Onsager's bound for 64 fermions with eight internal states around a charge 64

In atomic units and in the continuum, 64 fermions of unit mass, each with eight internal states, around a fixed charge 64 have H = Σ (pᵢ²/2 − 64/rᵢ) + Σ 1/rᵢⱼ, with 2016 pairs. Bound the lowest energy E.

Final and intermediate bounds are rounded outwards (lower ones down, upper ones up), with their coefficients rounded in the safe direction. Gaps and percentages come from the printed numbers.

1. Bare shells. The repulsion is positive and can be dropped. The levels −2048/n², with 8n² places each, fill as 8, 32, 24, so E ≥ −2048·(8 + 32/4 + 24/9) = −114688/3 ≥ −38230.

2. Screened shells. Let v = δ/(e^(δr) − 1). Lowering the centrifugal 1/r² to v² + δv makes −64v solvable (Eckart), with levels −(64/n − nδ/2)²/2 for all ℓ < n. Once n²δ ≥ 128 a level counts as 0, which is higher. Their filled sum is at least
S = −4(64 − δ/2)² − 16(32 − δ)² = −32768 + 1280δ − 17δ², if δ ≥ 128/9, which unbinds n = 3 and leaves 24 of the 64 at zero energy.
A cloud with potential Q(1/r − v) turns p²/2 − 64/r into Q/64 of the screened operator plus 1 − Q/64 of the bare one, and each is filled separately.

3. One kernel for everything. The kernel w = 1/r − v has a positive Fourier transform (Mathieu's inequality), and w(0) = δ/2. So the w-energy of 64 unit charges and a central −Q, self-energies included, isn't negative: Σ 1/rᵢⱼ ≥ QΣ w(rᵢ) − (64 + Q²)δ/4. Here and below, the rows show the best Q from a scan of integers, and a few others.
Q = 32: E ≥ (1/2)S − (1/2)·38230 − (64/4 + 1024/4)δ ≥ −35500 + 368δ − 8.5δ², at least −31520 for δ = 22.
Q = 40: E ≥ (5/8)S − (3/8)·38230 − (64/4 + 1600/4)δ ≥ −34820 + 384δ − 10.63δ², at least −31360 for δ = 18.
Q = 64: E ≥ S − (64/4 + 4096/4)δ ≥ −32770 + 240δ − 17δ², at least −33000 for δ = 15.

4. Onsager's inequality. The kernel (1 − e^(−μr))/r < 1/r is positive definite, and completing its square about a potential u(r)/r with u(0) = 0 gives Σ 1/rᵢⱼ ≥ Σ u(rᵢ)/rᵢ − ½∫(u′² + u″²/μ²)dr − 32μ. For u = Q(1 − rv) the integral term is Q²(δ + δ³/(5μ²))(15 − π²)/36, and (15 − π²)/36 < 1/7. The best μ/δ is near (Q²/560)^(1/3).
Q = 32, μ = 1.2δ: E ≥ (1/2)S − (1/2)·38230 − (1024/7 + 1024/(35·1.2²) + 64·1.2/2)δ ≥ −35500 + 434.9δ − 8.5δ², at least −29940 for δ = 26.
Q = 48, μ = 1.6δ: E ≥ (3/4)S − (1/4)·38230 − (2304/7 + 2304/(35·1.6²) + 64·1.6/2)δ ≥ −34140 + 553.9δ − 12.75δ², at least −28130 for δ = 22.
Q = 64, μ = 1.9δ: E ≥ S − (4096/7 + 4096/(35·1.9²) + 64·1.9/2)δ ≥ −32770 + 601.6δ − 17δ², at least −27450 for δ = 18.

5. A trial state. For this bound, take the filling 1s⁸ 2p²⁴ 2s⁸ 3d²⁴, which needn't be the atom's own. Average over determinants and drop exchange. By Newton's theorem each pair repels by at most ⟨1/r⟩ of its later member, so each subshell sees a point charge Z* and can be hydrogenic. Within a nodeless one there is a further factor 1 − C(4n, 2n)/16ⁿ, at most 5/8 for 1s, 0.73 for 2p and 0.78 for 3d. Some combination of hydrogenic 1s and 2s is orthogonal to the 1s already chosen, and serves as 2s with energy at most −Z*²/8.
1s⁸: Z* = 64 − 3.5·5/8 = 61.8125, energy −8·61.8125²/2 ≤ −15283
2p²⁴: Z* = 64 − 8 − 11.5·0.73 = 47.605, energy −24·47.605²/8 ≤ −6798
2s⁸: Z* = 64 − 32 − 3.5 = 28.5, energy −8·28.5²/8 ≤ −812
3d²⁴: Z* = 64 − 40 − 11.5·0.78 = 15.03, energy −24·15.03²/18 ≤ −301
The sum is −23194, and rounding up, E ≤ −23190.

Result: −27450 ≤ E ≤ −23190. Relative to the trial state's total binding, 23190, the gaps are 64.9% (no repulsion), 35.2% (Onsager, one kernel) and 18.4% (Onsager). Screening with Q = 64 closes 71.7% of the first gap.

Uncertified slack: at Q = 64 and δ = 18 the true one-particle levels are 1s⁸ −1513, 2s⁸ −98, 2p²⁴ −75, with 24 left near zero. They sum to about −14688, against S ≈ −15236, so step 2 loses 548. A numerical mean field with exchange gives −24264, which is 1074 below the trial bound. That leaves 2638 of the gap 4260 to Onsager's step and that estimate's own error.

Second case. 64 fermions of unit mass, each with eight internal states, around a fixed charge 89 have H = Σ (pᵢ²/2 − 89/rᵢ) + Σ 1/rᵢⱼ, with 2016 pairs.

1. Bare shells. The levels −7921/(2n²), with 8n² places each, fill as 8, 32, 24, so E ≥ −(7921/2)·(8 + 32/4 + 24/9) = −221788/3 ≥ −73930.

2. Screened shells. Their filled sum is at least
S = −4(89 − δ/2)² − 16(89/2 − δ)² = −63368 + 1780δ − 17δ², if δ ≥ 178/9, which unbinds n = 3 and leaves 24 of the 64 at zero energy.

3. Onsager's inequality. The kernel (1 − e^(−μr))/r < 1/r is positive definite, and completing its square about a potential u(r)/r with u(0) = 0 gives Σ 1/rᵢⱼ ≥ Σ u(rᵢ)/rᵢ − ½∫(u′² + u″²/μ²)dr − 32μ. The best μ/δ is near (Q²/560)^(1/3).
Q = 32, μ = 1.2δ: E ≥ (32/89)S − (57/89)·73930 − (1024/7 + 1024/(35·1.2²) + 64·1.2/2)δ ≥ −70140 + 434.9δ − 6.113δ², at least −62410 for δ = 36.
Q = 48, μ = 1.6δ: E ≥ (48/89)S − (41/89)·73930 − (2304/7 + 2304/(35·1.6²) + 64·1.6/2)δ ≥ −68240 + 553.9δ − 9.169δ², at least −59880 for δ = 30.
Q = 64, μ = 1.9δ: E ≥ (64/89)S − (25/89)·73930 − (4096/7 + 4096/(35·1.9²) + 64·1.9/2)δ ≥ −66340 + 601.6δ − 12.23δ², at least −58950 for δ = 25.
Q = 71, μ = 2.1δ: E ≥ (71/89)S − (18/89)·73930 − (5041/7 + 5041/(35·2.1²) + 64·2.1/2)δ ≥ −65510 + 599.9δ − 13.57δ², at least −58890 for δ = 22.

4. A trial state.
1s⁸: Z* = 89 − 3.5·5/8 = 86.8125, energy −8·86.8125²/2 ≤ −30145
2p²⁴: Z* = 89 − 8 − 11.5·0.73 = 72.605, energy −24·72.605²/8 ≤ −15814
2s⁸: Z* = 89 − 32 − 3.5 = 53.5, energy −8·53.5²/8 ≤ −2862
3d²⁴: Z* = 89 − 40 − 11.5·0.78 = 40.03, energy −24·40.03²/18 ≤ −2136
The sum is −50957, and rounding up, E ≤ −50950.

Result: −58890 ≤ E ≤ −50950. Relative to the trial state's total binding, 50950, the gaps are 45.1% (no repulsion) and 15.6% (Onsager). Screening with Q = 71 closes 65.4% of the first gap.

Uncertified slack: at Q = 71 and δ = 22 the true one-particle levels are 1s⁸ −3228, 2s⁸ −400, 2p²⁴ −371, 3s⁸ −59, 3p¹⁶ −46. They sum to about −39136, against (71/89)S − (18/89)·73930 ≈ −40828, so step 2 loses 1692. A numerical mean field with exchange gives −53153, which is 2203 below the trial bound. That leaves 4045 of the gap 7940 to Onsager's step and that estimate's own error.